# A lower bound from sets of anticommuting Pauli strings: 4 electrons in 4 orbitals of pyridazine

Pyridazine (C₄H₄N₂, SMILES c1ccnnc1, with its heavy atoms numbered from the left). Bond lengths in Å: N4–N5 1.30; N5–C6 1.32; C1–C6 1.39. We keep 4 electrons in 4 localized RHF/6-31G orbitals, and freeze the other 38. Filled in the mean field: 1 = σ(N4–N5), 2 = π(C1–C6–N5). Empty: 3 = π*(C1–C6–N5), 4 = σ*(N4–N5). Only the repulsion integrals that round to at least 30 millihartree in size are kept, and the mean field of the others is included in h.

H = Σ h_pq E_pq + ½ Σ (pq|rs) (E_pq E_rs − δ_qr E_ps), where E_pq = a†_p↑ a_q↑ + a†_p↓ a_q↓. It is defined by these rounded integrals, in units of 5 millihartree, with h_pq = h_qp and (pq|rs) = (qp|rs) = (rs|pq). Any others are zero.
h11 = −522, h22 = −319, h33 = −242, h44 = −263, h14 = 25, h23 = −22
(11|11) = 164, (11|22) = 73, (11|33) = 72, (11|44) = 151, (22|22) = 82, (22|33) = 84, (22|44) = 72, (33|33) = 91, (33|44) = 72, (44|44) = 151
(14|14) = 38, (23|23) = 21
(11|23) = 15, (22|14) = −12, (22|23) = −8, (33|14) = −13, (33|23) = −10, (44|23) = 15

Proved bounds are rounded outwards, and the gaps between them come from the printed numbers. Means, estimates and other approximate numbers below are rounded one at a time, so a list of them can miss its exact total in the last digit, and one that shows as zero may just be small. The bounds and gains that are used to compare choices come from unrounded coefficients, so a proof with rounded ones can differ from them. Choices that are combined are tuned again together, so their gains do not simply add.

The aim is to bound the lowest energy E with two up and two down electrons from below, mainly by using which terms of H anticommute.

## Pauli strings

Give each spin orbital a qubit, and write a string as its 4 up qubits, a dot and its 4 down qubits. The Jordan–Wigner mapping turns an occupation into (1 − Z)/2, and a hop a†_p a_q + a†_q a_p into (XZ…ZX + YZ…ZY)/2, running from p to q. With fixed numbers of up and down electrons, exchanging X and Y in a half that has an even number of each, as all of ours do, leaves a string's mean unchanged, and so does exchanging the two halves, in a ground state that is even or odd under reversing all spins. So we may add up the coefficients of such equivalent strings, and later use whichever of them is convenient. Then E is the mean, in that ground state, of
−729.5 + 163 ZIII·IIII + 59.5 IZII·IIII − 21 IIZI·IIII − 88.5 IIIZ·IIII + 36.5 ZZII·IIII + 36 ZIZI·IIII + 56.5 ZIIZ·IIII + 41 ZIII·ZIII + 36.5 ZIII·IZII + 36 ZIII·IIZI + 75.5 ZIII·IIIZ + 31.5 IZZI·IIII + 36 IZIZ·IIII + 20.5 IZII·IZII + 42 IZII·IIZI + 36 IZII·IIIZ + 36 IIZZ·IIII + 22.75 IIZI·IIZI + 36 IIZI·IIIZ + 37.75 IIIZ·IIIZ + 13 XZIX·IIII + 12 XIZX·IIII + 12 XZZX·IZII + 13 XZZX·IIZI − 2 IXXI·IIII − 15 ZXXI·IIII − 15 IXXZ·IIII − 15 IXXI·ZIII + 8 IXXI·IZII + 10 IXXI·IIZI − 15 IXXI·IIIZ + 38 XZZX·XZZX + 21 IXXI·IXXI

Each string P has P² = 1, so 1 ± P = (1 ± P)²/2 is a square. Bounding every string by itself gives E ≥ −729.5 − 1137.5 = −1867.

## A trial state

H is small enough to diagonalize numerically, so we use the ground state and its energy to choose a short trial state, allowing up to nine configurations and 36 determinants in all. For an upper bound, mix these configurations, where |2200⟩ means a†_1↑ a†_1↓ a†_2↑ a†_2↓ acting on the vacuum, and so on:
φ1 = |2200⟩
φ2 = |0202⟩
φ3 = |2020⟩
The determinant |2200⟩ has the energy −2·522 − 2·319 + 164 + 82 + 4·73 = −1144. By the Slater–Condon rules, the lower triangle of ⟨φi|H + 1144|φj⟩ is
φ1: 0
φ2: 38, 501
φ3: 21, 0, 159
Take ψ = 50 φ1 − 4 φ2 − 6 φ3. Then ⟨ψ|H + 1144|ψ⟩ = −14060 and ⟨ψ|ψ⟩ = 2552, so E ≤ −1144 − 14060/2552 ≤ −1149.50.

## Using the numbers of electrons

A term c P wastes |c| + c ⟨P⟩, which we work out, like the later slacks and sums of squares, from unrounded means. In ψ, the strings with only Z waste about 539.4, because they can't all take their best signs at once, and the others waste 178.1. But the numbers of electrons are fixed, so
M↑ = ZIII·IIII + IZII·IIII + IIZI·IIII + IIIZ·IIII
is zero. So we can add ½ (M B + B M) for any B, which is the product M B without the pairs of strings that anticommute. Each string in B adds its coefficient to all its products with a single Z, so it can reduce several of them at once. We can also subtract a product (1 ± P)(1 ± P′) of commuting strings, which is a square, and wastes little if one factor nearly vanishes in ψ. We let B have a constant, each single Z and each hop with a nonzero (pq|rr), and allow every product in which P and P′ are single Z, or are ZZ that share a Z. We expect good multiples to cancel the strings whose signs are wrong for ψ, and to leave large ones with the right sign, as the next step will need those. To find the multiples, we don't use ψ, but look ahead, and tune them for a high bound together with sets of anticommuting strings of any size, with a small penalty on the products. We keep those multiples throughout, though others may suit single strings or pairs better. With multiples that were tuned numerically, together with anticommuting sets, adding
M↑ (−3.5 − 22.5 ZIII·IIII − 13.5 IZII·IIII − 13.5 IIZI·IIII − 22.5 IIIZ·IIII − 37.75 IIII·ZIII − 19.25 IIII·IZII − 22.75 IIII·IIZI − 37.75 IIII·IIIZ − 12 XZZX·IIII + 15 IXXI·IIII + 15 IIII·IXXI)
and subtracting
0.5(1 + ZIII·IIII)(1 + IZII·IIII) + 3.25(1 + ZIII·IIII)(1 + IIII·ZIII) + 24.5(1 + ZIII·IIII)(1 − IIII·IIZI) + 1.25(1 + IZII·IIII)(1 + IIII·IZII) + 21(1 + IZII·IIII)(1 − IIII·IIIZ)
leaves the constant −852 and these strings.

| string | coefficient | mean in ψ |
| --- | --- | --- |
| ZIII·IIII | 128 | −0.99 |
| IZII·IIII | 32 | −0.97 |
| IIIZ·IIII | −71 | 0.99 |
| ZIIZ·IIII | 11.5 | −1.00 |
| ZIII·IZII | −20.5 | 0.96 |
| IZZI·IIII | 4.5 | −1.00 |
| IIZI·IIIZ | −24.5 | 0.96 |
| XZIX·IIII | 1 | 0.00 |
| XZZX·IZII | 12 | 0.00 |
| XZZX·IIZI | 13 | 0.00 |
| IXXI·IIII | −2 | 0.00 |
| IXXI·IZII | 23 | 0.00 |
| IXXI·IIZI | 25 | 0.00 |
| XZZX·XZZX | 38 | −0.16 |
| IXXI·IXXI | 21 | −0.24 |

The products waste about 0.2. Now the strings with only Z waste about 5.2 and the others 124.1, and bounding each by itself gives E ≥ −852 − 427 = −1279.

## Pairs of anticommuting strings

Two strings anticommute when the number of places at which they have different letters, neither of them I, is odd. If all the strings in A = Σ c P anticommute with each other, their cross terms cancel and A² = Σ c². So for any r ≥ √(Σ c²), r + A ≥ (r + A)²/2r ≥ 0, and the whole set costs r in place of Σ |c|. We take r to be that root, rounded up. A small term x that joins a large term z then adds only about x²/2z. So we expect a string whose mean is small to do best with a partner that is large and already has the right sign. A large string can be divided among several sets, and it is best divided in proportion to the sizes of its partners.

Searching numerically through the 44 inequivalent pairs for the best bound, and then dropping any that add little, gives these.

| set | r | slack in ψ |
| --- | --- | --- |
| −34.1 IIIZ·IIII + 12 XZZX·IZII | 36.15 | 2.48 |
| −36.9 IIIZ·IIII + 13 XZZX·IIZI | 39.13 | 2.69 |
| 2.6 IZII·IIII − 2 IXXI·IIII | 3.29 | 0.76 |
| 29.4 IZII·IIII + 23 IXXI·IZII | 37.33 | 8.76 |
| −24.5 IIZI·IIIZ + 25 IXXI·IIZI | 35.01 | 11.51 |
| 128 ZIII·IIII + 38 XZZX·XZZX | 133.53 | 1.18 |
| −20.5 ZIII·IZII + 21 IXXI·IXXI | 29.35 | 4.75 |

That leaves, outside any set,
11.5 ZIIZ·IIII + 4.5 IZZI·IIII + XZIX·IIII
whose sizes add up to 17, with a slack of about 1.00 in ψ.
Hence E ≥ −852 − 36.15 − 39.13 − 3.29 − 37.33 − 35.01 − 133.53 − 29.35 − 17 = −1182.79.

## Larger sets

The same square shows that the means of anticommuting strings obey the uncertainty relation Σ ⟨P⟩² ≤ 1. The bound above, with its best shares, would be reached if each string had the mean −c/r of its set, or ±1 outside any set. A larger set can help only if those means break the relation. Repeat the numerical search, with sets of any size. Its result includes three larger sets. The table has those, and for comparison four random sets, cut to their three largest strings. The last column is what each would add alone to the pairs' bound (computed, not proved).

| source | strings | means that reach the bound | their sum of squares | the same sum in ψ | gain |
| --- | --- | --- | --- | --- | --- |
| the search | IZII·IIII, IXXI·IZII, IXXI·IXXI | −0.79, −0.62, −0.72 | 1.51 | 1.00 | 5.2 |
| the search | IIZI·IIIZ, IXXI·IIZI, IIZI·XZZX, IXXI·IXXI | 0.70, −0.71, −0.33, −0.72 | 1.62 | 0.98 | 6.4 |
| the search | ZIII·IZII, XZZX·IIZI, IIZI·IXXI, IXXI·IXXI | 0.70, −0.33, −0.71, −0.72 | 1.62 | 0.98 | 6.3 |
| random | ZIII·IZII, XZIX·IIII, IXXI·IXXI | 0.70, −1.00, −0.72 | 2.00 | 0.98 | 1.0 |
| random | ZIII·IZII, XZZX·IIZI, IIII·IXXI | 0.70, −0.33, 0.62 | 0.98 | 0.92 | 0.0 |
| random | IIZI·IIIZ, IXXI·IIZI, IXXI·IXXI | 0.70, −0.71, −0.72 | 1.51 | 0.98 | 5.0 |
| random | IIZI·IIIZ, IIII·XZIX, IXXI·IXXI | 0.70, −1.00, −0.72 | 2.00 | 0.98 | 0.8 |

In full, that search gives these sets.

| set | r | slack in ψ |
| --- | --- | --- |
| 47.8 ZIII·IIII + 12 XZZX·IZII | 49.29 | 2.09 |
| 2.4 IZII·IIII − 2 IXXI·IIII | 3.13 | 0.80 |
| 80.2 ZIII·IIII + 20.2 XZZX·XZZX | 82.71 | 0.35 |
| −71 IIIZ·IIII + 17.8 XZZX·XZZX | 73.2 | 0.30 |
| 29.6 IZII·IIII + 23 IXXI·IZII + 8.7 IXXI·IXXI | 38.49 | 7.68 |
| −24.5 IIZI·IIIZ + 13.6 IXXI·IIZI + 7.1 IIZI·XZZX + 6.7 IXXI·IXXI | 29.68 | 4.60 |
| −20.5 ZIII·IZII + 5.9 XZZX·IIZI + 11.4 IIZI·IXXI + 5.6 IXXI·IXXI | 24.83 | 3.85 |

That leaves, outside any set,
11.5 ZIIZ·IIII + 4.5 IZZI·IIII + XZIX·IIII
whose sizes add up to 17, with a slack of about 1.00 in ψ.
Hence E ≥ −852 − 49.29 − 3.13 − 82.71 − 73.2 − 38.49 − 29.68 − 24.83 − 17 = −1170.33.

## Result

So −1170.33 ≤ E ≤ −1149.50 is proved for this Hamiltonian. The window is 20.83 wide (about 104 millihartree). Diagonalizing in floating point gives E ≈ −1149.60, which isn't part of the proof.

# The same method for 4 electrons in 4 orbitals of MgN⁻ at 1.51 Å

MgN⁻, with its nuclei 1.51 Å apart along z. We keep 4 electrons in 4 localized ROHF/cc-pVDZ orbitals of the triplet, and freeze the other 16. Filled in the mean field: 1 = s(Mg). Half filled: 2 = py(N), 3 = pz(N). Empty: 4 = px(Mg). Only the repulsion integrals that round to at least 30 millihartree in size are kept, and the mean field of the others is included in h.

H = Σ h_pq E_pq + ½ Σ (pq|rs) (E_pq E_rs − δ_qr E_ps), where E_pq = a†_p↑ a_q↑ + a†_p↓ a_q↓. It is defined by these rounded integrals, in units of 5 millihartree, with h_pq = h_qp and (pq|rs) = (qp|rs) = (rs|pq). Any others are zero.
h11 = −140, h22 = −257, h33 = −255, h44 = −127, h13 = 32
(11|11) = 51, (11|22) = 41, (11|33) = 41, (11|44) = 47, (22|22) = 128, (22|33) = 116, (22|44) = 54, (33|33) = 132, (33|44) = 54, (44|44) = 51
(14|14) = 9, (23|23) = 6
(22|13) = −15, (33|13) = −17

The aim is to bound the lowest energy E with three up and one down electron from below, mainly by using which terms of H anticommute.

## Pauli strings

Give each spin orbital a qubit, and write a string as its 4 up qubits, a dot and its 4 down qubits. With fixed numbers of up and down electrons, exchanging X and Y in a half that has an even number of each, as all of ours do, leaves a string's mean unchanged. So we may add up the coefficients of such equivalent strings, and later use whichever of them is convenient. Then E is the mean, in the ground state, of
−343 − 5 ZIII·IIII − 7.5 IZII·IIII − 9.5 IIZI·IIII − 24.5 IIIZ·IIII − 5 IIII·ZIII − 7.5 IIII·IZII − 9.5 IIII·IIZI − 24.5 IIII·IIIZ + 10.25 ZZII·IIII + 10.25 ZIZI·IIII + 9.5 ZIIZ·IIII + 12.75 ZIII·ZIII + 10.25 ZIII·IZII + 10.25 ZIII·IIZI + 11.75 ZIII·IIIZ + 27.5 IZZI·IIII + 13.5 IZIZ·IIII + 10.25 IZII·ZIII + 32 IZII·IZII + 29 IZII·IIZI + 13.5 IZII·IIIZ + 13.5 IIZZ·IIII + 10.25 IIZI·ZIII + 29 IIZI·IZII + 33 IIZI·IIZI + 13.5 IIZI·IIIZ + 11.75 IIIZ·ZIII + 13.5 IIIZ·IZII + 13.5 IIIZ·IIZI + 12.75 IIIZ·IIIZ + 10.25 IIII·ZZII + 10.25 IIII·ZIZI + 9.5 IIII·ZIIZ + 27.5 IIII·IZZI + 13.5 IIII·IZIZ + 13.5 IIII·IIZZ + 7.5 XIXI·IIII + 8.5 XZXI·IIII + 7.5 XZXI·IZII + 8.5 XZXI·IIZI + 7.5 IIII·XIXI + 8.5 IIII·XZXI + 7.5 IZII·XZXI + 8.5 IIZI·XZXI + 9 XZZX·XZZX + 6 IXXI·IXXI

Bounding every string by itself gives E ≥ −343 − 608 = −951.

## A trial state

H is small enough to diagonalize numerically, so we use the ground state and its energy to choose a short trial state, allowing up to nine configurations and 36 determinants in all. For an upper bound, mix these configurations, where |2↑↑0⟩ means a†_1↑ a†_1↓ a†_2↑ a†_3↑ acting on the vacuum, and so on:
φ1 = |2↑↑0⟩
φ2 = |0↑↑2⟩
The determinant |2↑↑0⟩ has the energy −2·140 − 257 − 255 + 51 + 2·41 + 2·41 + 116 − 6 = −467. By the Slater–Condon rules, the lower triangle of ⟨φi|H + 467|φj⟩ is
φ1: 0
φ2: 9, 78
Take ψ = 10 φ1 − φ2. Then ⟨ψ|H + 467|ψ⟩ = −102 and ⟨ψ|ψ⟩ = 101, so E ≤ −467 − 102/101 ≤ −468.00.

## Using the numbers of electrons

A term c P wastes |c| + c ⟨P⟩, which we work out, like the later slacks and sums of squares, from unrounded means. In ψ, the strings with only Z waste about 405.8, because they can't all take their best signs at once, and the others waste 77.2. But the numbers of electrons are fixed, so
M↑ = 2 + ZIII·IIII + IZII·IIII + IIZI·IIII + IIIZ·IIII
M↓ = −2 + IIII·ZIII + IIII·IZII + IIII·IIZI + IIII·IIIZ
are zero. So we can add ½ (M B + B M) for any B, which is the product M B without the pairs of strings that anticommute. With multiples that were tuned numerically, together with anticommuting sets, adding
M↑ (12 − 0.25 ZIII·IIII − 11.5 IZII·IIII − 10.5 IIZI·IIII − 3 IIIZ·IIII − 1.25 IIII·ZIII − 5 IIII·IZII − 4 IIII·IIZI + 1.5 IIII·IIIZ − 3.75 XZXI·IIII − 4.25 IIII·XZXI) + M↓ (−5.25 ZIII·IIII − 15 IZII·IIII − 23 IIZI·IIII − 9.5 IIIZ·IIII − 1.5 IIII·ZIII − 8.75 IIII·IZII − 8.75 IIII·IIZI − 4.75 IIII·IIIZ)
and subtracting
0.5(1 + ZIII·IIII)(1 + IIIZ·IIII) + 4.5(1 + IZII·IIII)(1 + IIZI·IIII) + 4.5(1 + IZII·IIII)(1 − IIII·ZIII) + 8(1 + IIZI·IIII)(1 − IIII·IIIZ) + 1.5(1 − ZZII·IIII)(1 + ZIII·ZIII) + 0.5(1 − ZIZI·IIII)(1 + ZIII·ZIII) + (1 + ZIIZ·IIII)(1 + ZIII·ZIII) + 4.75(1 + ZIIZ·IIII)(1 + ZIII·IIIZ) + 3.25(1 + ZIII·ZIII)(1 + ZIII·IIIZ) + (1 + IZZI·IIII)(1 + IZII·IZII) + (1 − IZIZ·IIII)(1 + IZII·IZII) + 10(1 + IZII·IZII)(1 + IZII·IIZI)
leaves the constant −408.5 and these strings.

| string | coefficient | mean in ψ |
| --- | --- | --- |
| ZIII·IIII | 16.5 | −0.98 |
| IZII·IIII | 2.5 | −1.00 |
| IIZI·IIII | 15 | −1.00 |
| IIII·IIIZ | −4 | 0.98 |
| ZIII·IIZI | 1 | −0.98 |
| IIZI·ZIII | −13.5 | 0.98 |
| IIZI·IIZI | 6 | −1.00 |
| XIXI·IIII | 3.75 | 0.00 |
| XZXI·IIII | 1 | 0.00 |
| XZXZ·IIII | −3.75 | 0.00 |
| XZXI·IZII | 7.5 | 0.00 |
| XZXI·IIZI | 8.5 | 0.00 |
| IIII·XIXI | 7.5 | 0.00 |
| ZIII·XZXI | −4.25 | 0.00 |
| IZII·XZXI | 3.25 | 0.00 |
| IIZI·XZXI | 4.25 | 0.00 |
| IIIZ·XZXI | −4.25 | 0.00 |
| XZZX·XZZX | 9 | −0.20 |
| IXXI·IXXI | 6 | 0.00 |

The products waste about 0.1. Now the strings with only Z waste about 0.7 and the others 61.2, and bounding each by itself gives E ≥ −408.5 − 121.5 = −530.

## Pairs of anticommuting strings

Searching numerically through the 79 inequivalent pairs for the best bound, and then dropping any that add little, gives these.

| set | r | slack in ψ |
| --- | --- | --- |
| 4 IIZI·IIII + 3.75 XIXI·IIII | 5.49 | 1.49 |
| 1.2 IIZI·IIII − 1.1 XZXZ·IIII | 1.63 | 0.43 |
| 8 ZIII·IIII + 7.5 XZXI·IZII | 10.97 | 3.13 |
| 3 ZIII·IIII + 2.8 XZXI·IIZI | 4.11 | 1.17 |
| 5.9 IIZI·IIII + 5.7 XZXI·IIZI | 8.21 | 2.31 |
| −5.5 IIZI·ZIII + 5.8 IIII·XIXI | 8 | 2.61 |
| 1.6 IIZI·IIZI + 1.7 IIII·XIXI | 2.34 | 0.74 |
| −4 IIZI·ZIII − 4.25 ZIII·XZXI | 5.84 | 1.92 |
| 3.1 IIZI·IIZI + 3.25 IZII·XZXI | 4.5 | 1.40 |
| 1.3 IIZI·IIZI + 1.4 IIZI·XZXI | 1.92 | 0.62 |
| −2.65 XZXZ·IIII + 2.85 IIZI·XZXI | 3.9 | 3.90 |
| −4 IIZI·ZIII − 4.25 IIIZ·XZXI | 5.84 | 1.92 |
| 5.5 ZIII·IIII + 5.2 XZZX·XZZX | 7.57 | 1.15 |
| −4 IIII·IIIZ + 3.8 XZZX·XZZX | 5.52 | 0.85 |
| 2.5 IZII·IIII + 2.4 IXXI·IXXI | 3.47 | 0.97 |
| 3.9 IIZI·IIII + 3.6 IYYI·IXXI | 5.31 | 1.41 |

That leaves, outside any set,
ZIII·IIZI + XZXI·IIII
whose sizes add up to 2, with a slack of about 1.02 in ψ.
Hence E ≥ −408.5 − 5.49 − 1.63 − 10.97 − 4.11 − 8.21 − 8 − 2.34 − 5.84 − 4.5 − 1.92 − 3.9 − 5.84 − 7.57 − 5.52 − 3.47 − 5.31 − 2 = −495.12.

## Larger sets

Repeat the numerical search, with sets of any size. Its result includes ten larger sets. The table has the three with the largest r, and for comparison four random sets, cut to their three largest strings. The last column is what each would add alone to the pairs' bound (computed, not proved).

| source | strings | means that reach the bound | their sum of squares | the same sum in ψ | gain |
| --- | --- | --- | --- | --- | --- |
| the search | ZIII·IIII, XZXI·IZII, XZZX·XZZX | −0.73, −0.69, −0.69 | 1.47 | 1.00 | 2.7 |
| the search | IIZI·IIII, XZXZ·IIII, IXXI·IXXI | −0.73, 0.69, −0.69 | 1.47 | 1.00 | 1.5 |
| the search | IIZI·ZIII, XZXI·IIZI, IIII·XIXI, XZZX·XZZX | 0.69, −0.69, −0.73, −0.69 | 1.94 | 1.00 | 4.7 |
| random | IIZI·ZIII, XZXI·IZII, XZZX·YZZY | 0.69, −0.69, −0.69 | 1.41 | 1.00 | 0.8 |
| random | IIZI·ZIII, XZXI·IZII, IYYI·IXXI | 0.69, −0.69, −0.69 | 1.41 | 0.96 | 0.8 |
| random | IIZI·ZIII, ZIII·XZXI, IXXI·IXXI | 0.69, 0.73, −0.69 | 1.47 | 0.96 | 1.5 |
| random | XZXI·IZII, IIZI·XZXI, IYYI·IYYI | −0.69, −0.73, −0.69 | 1.47 | 0.00 | 1.4 |

In full, that search gives these sets.

| set | r | slack in ψ |
| --- | --- | --- |
| 2.1 IIZI·IIZI + 1.3 XZXI·IZII − 2.35 ZIII·XZXI | 3.41 | 1.31 |
| 3.9 IIZI·IIZI + 2.55 XIXI·IIII + 4.25 IIZI·XZXI | 6.31 | 2.41 |
| −4 IIII·IIIZ + 1.1 XZZX·XZZX | 4.15 | 0.01 |
| 2.3 ZIII·IIII + XZXI·IIII + 0.7 XZZX·XZZX | 2.61 | 0.22 |
| 14.2 ZIII·IIII + 6.2 XZXI·IZII + 4.3 XZZX·XZZX | 16.09 | 1.32 |
| −6.1 IIZI·ZIII + 3.5 XZXI·IIZI + 7.5 IIII·XIXI + 2.9 XZZX·XZZX | 10.69 | 4.14 |
| 10.5 IIZI·IIII − 3.75 XZXZ·IIII + 2.3 IXXI·IXXI | 11.39 | 0.89 |
| 4.5 IIZI·IIII + 1.6 XZXI·IIZI + IYYI·IXXI | 4.88 | 0.38 |
| −1.6 IIZI·ZIII + 1.2 XIXI·IIII − 1.9 ZIII·XZXI + 0.6 IYYI·IXXI | 2.83 | 1.26 |
| −3.3 IIZI·ZIII + 1.9 XZXI·IIZI − 4.25 IIIZ·XZXI + 1.2 IYYI·IXXI | 5.84 | 2.61 |
| −2.5 IIZI·ZIII + 1.5 XZXI·IIZI + 3.25 IZII·XZXI + 0.9 IYYI·IYYI | 4.46 | 2.01 |

That leaves, outside any set,
2.5 IZII·IIII + ZIII·IIZI
whose sizes add up to 3.5, with a slack of about 0.02 in ψ.
Hence E ≥ −408.5 − 3.41 − 6.31 − 4.15 − 2.61 − 16.09 − 10.69 − 11.39 − 4.88 − 2.83 − 5.84 − 4.46 − 3.5 = −484.66.

## Result

So −484.66 ≤ E ≤ −468.00 is proved for this Hamiltonian. The window is 16.66 wide (about 83 millihartree). Diagonalizing in floating point gives E ≈ −468.06, which isn't part of the proof.

# The same method for 4 electrons in 4 orbitals of MgN⁻ at 3.60 Å

MgN⁻, with its nuclei 3.60 Å apart along z. We keep 4 electrons in 4 localized ROHF/cc-pVDZ orbitals of the triplet, and freeze the other 16. Filled in the mean field: 1 = s(Mg). Half filled: 2 = py(N), 3 = pz(N). Empty: 4 = px(Mg). Only the repulsion integrals that round to at least 30 millihartree in size are kept, and the mean field of the others is included in h.

H = Σ h_pq E_pq + ½ Σ (pq|rs) (E_pq E_rs − δ_qr E_ps), where E_pq = a†_p↑ a_q↑ + a†_p↓ a_q↓. It is defined by these rounded integrals, in units of 5 millihartree, with h_pq = h_qp and (pq|rs) = (qp|rs) = (rs|pq). Any others are zero.
h11 = −131, h22 = −187, h33 = −188, h44 = −108, h13 = 2
(11|11) = 55, (11|22) = 26, (11|33) = 28, (11|44) = 49, (22|22) = 129, (22|33) = 112, (22|44) = 30, (33|33) = 121, (33|44) = 31, (44|44) = 50
(14|14) = 11, (23|23) = 6

The aim is to bound the lowest energy E with three up and one down electron from below, mainly by using which terms of H anticommute.

## Pauli strings

Give each spin orbital a qubit, and write a string as its 4 up qubits, a dot and its 4 down qubits. With fixed numbers of up and down electrons, exchanging X and Y in a half that has an even number of each, as all of ours do, leaves a string's mean unchanged. So we may add up the coefficients of such equivalent strings, and later use whichever of them is convenient. Then E is the mean, in the ground state, of
−257.75 + 3 ZIII·IIII − 21.25 IZII·IIII − 20.25 IIZI·IIII − 10.75 IIIZ·IIII + 3 IIII·ZIII − 21.25 IIII·IZII − 20.25 IIII·IIZI − 10.75 IIII·IIIZ + 6.5 ZZII·IIII + 7 ZIZI·IIII + 9.5 ZIIZ·IIII + 13.75 ZIII·ZIII + 6.5 ZIII·IZII + 7 ZIII·IIZI + 12.25 ZIII·IIIZ + 26.5 IZZI·IIII + 7.5 IZIZ·IIII + 6.5 IZII·ZIII + 32.25 IZII·IZII + 28 IZII·IIZI + 7.5 IZII·IIIZ + 7.75 IIZZ·IIII + 7 IIZI·ZIII + 28 IIZI·IZII + 30.25 IIZI·IIZI + 7.75 IIZI·IIIZ + 12.25 IIIZ·ZIII + 7.5 IIIZ·IZII + 7.75 IIIZ·IIZI + 12.5 IIIZ·IIIZ + 6.5 IIII·ZZII + 7 IIII·ZIZI + 9.5 IIII·ZIIZ + 26.5 IIII·IZZI + 7.5 IIII·IZIZ + 7.75 IIII·IIZZ + 2 XZXI·IIII + 2 IIII·XZXI + 11 XZZX·XZZX + 6 IXXI·IXXI

Bounding every string by itself gives E ≥ −257.75 − 487.75 = −745.5.

## A trial state

H is small enough to diagonalize numerically, so we use the ground state and its energy to choose a short trial state, allowing up to nine configurations and 36 determinants in all. For an upper bound, mix these configurations, where |2↑↑0⟩ means a†_1↑ a†_1↓ a†_2↑ a†_3↑ acting on the vacuum, and so on:
φ1 = |2↑↑0⟩
φ2 = |0↑↑2⟩
The determinant |2↑↑0⟩ has the energy −2·131 − 187 − 188 + 55 + 2·26 + 2·28 + 112 − 6 = −368. By the Slater–Condon rules, the lower triangle of ⟨φi|H + 368|φj⟩ is
φ1: 0
φ2: 11, 55
Take ψ = 10 φ1 − 2 φ2. Then ⟨ψ|H + 368|ψ⟩ = −220 and ⟨ψ|ψ⟩ = 104, so E ≤ −368 − 220/104 ≤ −370.11.

## Using the numbers of electrons

A term c P wastes |c| + c ⟨P⟩, which we work out, like the later slacks and sums of squares, from unrounded means. In ψ, the strings with only Z waste about 358.6, because they can't all take their best signs at once, and the others waste 16.8. But the numbers of electrons are fixed, so
M↑ = 2 + ZIII·IIII + IZII·IIII + IIZI·IIII + IIIZ·IIII
M↓ = −2 + IIII·ZIII + IIII·IZII + IIII·IIZI + IIII·IIIZ
are zero. So we can add ½ (M B + B M) for any B, which is the product M B without the pairs of strings that anticommute. With multiples that were tuned numerically, together with anticommuting sets, adding
M↑ (14 − 4.75 ZIII·IIII − 2.75 IZII·IIII − 3 IIZI·IIII − 4.75 IIIZ·IIII − IIII·ZIII − 4.5 IIII·IZII − 4.5 IIII·IIZI − IIII·IIIZ) + M↓ (−1 − 6.5 ZIII·IIII − 6.5 IZII·IIII − 6.75 IIZI·IIII − 7.25 IIIZ·IIII − 6.5 IIII·IZII − 7 IIII·IIZI − IIII·IIIZ)
and subtracting
4.5(1 + ZIII·IIII)(1 − IIII·IZII) + 4.25(1 + ZIII·IIII)(1 − IIII·IIZI) + 4.25(1 + IIIZ·IIII)(1 − IIII·IZII) + 3.75(1 + IIIZ·IIII)(1 − IIII·IIZI) + 0.75(1 − ZZII·IIII)(1 + ZIII·ZIII) + 0.5(1 − ZIZI·IIII)(1 + ZIII·ZIII) + 4.5(1 + ZIII·ZIII)(1 + ZIII·IIIZ) + 12.5(1 + IZZI·IIII)(1 + IZII·IZII) + 8.25(1 + IZZI·IIII)(1 + IZII·IIZI) + 8.75(1 + IZII·IZII)(1 + IZII·IIZI) + 4.25(1 + IIZI·IZII)(1 + IIZI·IIZI) + 4(1 + IIIZ·ZIII)(1 + IIIZ·IIIZ) + 0.25(1 − IIIZ·IIZI)(1 + IIIZ·IIIZ)
leaves the constant −318 and these strings.

| string | coefficient | mean in ψ |
| --- | --- | --- |
| ZIII·IIII | 11.75 | −0.92 |
| IZII·IIII | 0.25 | −1.00 |
| IIZI·IIII | 1.25 | −1.00 |
| IIIZ·IIII | 0.25 | 0.92 |
| IIII·IZII | −9.5 | 1.00 |
| IIII·IIZI | −8.25 | 1.00 |
| IIII·IIIZ | −11.75 | 0.92 |
| ZZII·IIII | −0.25 | 0.92 |
| ZIZI·IIII | −0.25 | 0.92 |
| ZIII·ZIII | 0.5 | 1.00 |
| ZIII·IIZI | 0.25 | −0.92 |
| ZIII·IIIZ | 0.25 | −1.00 |
| IZII·ZIII | −0.25 | 0.92 |
| IIZI·ZIII | −0.25 | 0.92 |
| IIZI·IIZI | 6.5 | −1.00 |
| XZXI·IIII | 2 | 0.00 |
| IIII·XZXI | 2 | 0.00 |
| XZZX·XZZX | 11 | −0.38 |
| IXXI·IXXI | 6 | 0.00 |

The products waste about 0.2. Now the strings with only Z waste about 3.4 and the others 16.8, and bounding each by itself gives E ≥ −318 − 72.5 = −390.5.

## Pairs of anticommuting strings

Searching numerically through the 35 inequivalent pairs for the best bound, and then dropping any that add little, gives these.

| set | r | slack in ψ |
| --- | --- | --- |
| 5.1 IIZI·IIZI + 2 XZXI·IIII | 5.48 | 0.38 |
| −3.7 IIII·IIZI + 1.5 IIII·XZXI | 4 | 0.30 |
| 1.4 IIZI·IIZI + 0.5 IIII·XZXI | 1.49 | 0.09 |
| 11.75 ZIII·IIII + 5.5 XZZX·XZZX | 12.98 | 0.02 |
| −11.75 IIII·IIIZ + 5.5 XZZX·XZZX | 12.98 | 0.02 |
| 1.25 IIZI·IIII + 0.5 IXXI·IXXI | 1.35 | 0.10 |
| −9.5 IIII·IZII + 3.7 IXXI·IXXI | 10.2 | 0.70 |
| −4.55 IIII·IIZI + 1.8 IXXI·IXXI | 4.9 | 0.35 |

That leaves, outside any set,
0.25 IZII·IIII + 0.25 IIIZ·IIII − 0.25 ZZII·IIII − 0.25 ZIZI·IIII + 0.5 ZIII·ZIII + 0.25 ZIII·IIZI + 0.25 ZIII·IIIZ − 0.25 IZII·ZIII − 0.25 IIZI·ZIII
whose sizes add up to 2.5, with a slack of about 1.58 in ψ.
Hence E ≥ −318 − 5.48 − 4 − 1.49 − 12.98 − 12.98 − 1.35 − 10.2 − 4.9 − 2.5 = −373.88.

## Larger sets

Repeat the numerical search, with sets of any size. Its result includes three larger sets. The table has those, and for comparison four random sets, cut to their three largest strings. The last column is what each would add alone to the pairs' bound (computed, not proved).

| source | strings | means that reach the bound | their sum of squares | the same sum in ψ | gain |
| --- | --- | --- | --- | --- | --- |
| the search | ZIII·IIII, XZXI·IIII, XZZX·XZZX | −0.91, −0.37, −0.42 | 1.13 | 1.00 | 0.5 |
| the search | IIII·IIZI, IIII·XZXI, IXXI·IXXI | 0.93, −0.37, −0.37 | 1.13 | 1.00 | 0.4 |
| the search | IIZI·IIII, XZXI·IIII, IXXI·IXXI | −0.93, −0.37, −0.37 | 1.13 | 1.00 | 0.1 |
| random | ZZII·IIII, XZXI·IIII, XZZX·XZZX | 1.00, −0.37, −0.42 | 1.31 | 1.00 | 0.0 |
| random | ZIII·IIZI, IIII·XZXI, XZZX·XZZX | −1.00, −0.37, −0.42 | 1.31 | 1.00 | 0.0 |
| random | ZIII·IIZI, IIII·XZXI, IXXI·IXXI | −1.00, −0.37, −0.37 | 1.27 | 0.85 | 0.0 |
| random | IIZI·ZIII, IIII·XZXI, XZZX·XZZX | 1.00, −0.37, −0.42 | 1.31 | 1.00 | 0.0 |

In full, that search gives these sets.

| set | r | slack in ψ |
| --- | --- | --- |
| 6.5 IIZI·IIZI + 0.9 IIII·XZXI | 6.57 | 0.07 |
| −11.75 IIII·IIIZ + 5.5 XZZX·XZZX | 12.98 | 0.02 |
| 11.75 ZIII·IIII + 1.8 XZXI·IIII + 5.5 XZZX·XZZX | 13.1 | 0.14 |
| −9.5 IIII·IZII + 3 IXXI·IXXI | 9.97 | 0.47 |
| 1.25 IIZI·IIII + 0.2 XZXI·IIII + 0.4 IXXI·IXXI | 1.33 | 0.08 |
| −8.25 IIII·IIZI + 1.1 IIII·XZXI + 2.6 IXXI·IXXI | 8.72 | 0.47 |

That leaves, outside any set,
0.25 IZII·IIII + 0.25 IIIZ·IIII − 0.25 ZZII·IIII − 0.25 ZIZI·IIII + 0.5 ZIII·ZIII + 0.25 ZIII·IIZI + 0.25 ZIII·IIIZ − 0.25 IZII·ZIII − 0.25 IIZI·ZIII
whose sizes add up to 2.5, with a slack of about 1.58 in ψ.
Hence E ≥ −318 − 6.57 − 12.98 − 13.1 − 9.97 − 1.33 − 8.72 − 2.5 = −373.17.

The earlier tuning of the multiples and sets together, with nothing rounded or dropped, had reached about −371.59 (computed, not proved).

## Result

So −373.17 ≤ E ≤ −370.11 is proved for this Hamiltonian. The window is 3.06 wide (about 15 millihartree). Diagonalizing in floating point gives E ≈ −370.16, which isn't part of the proof.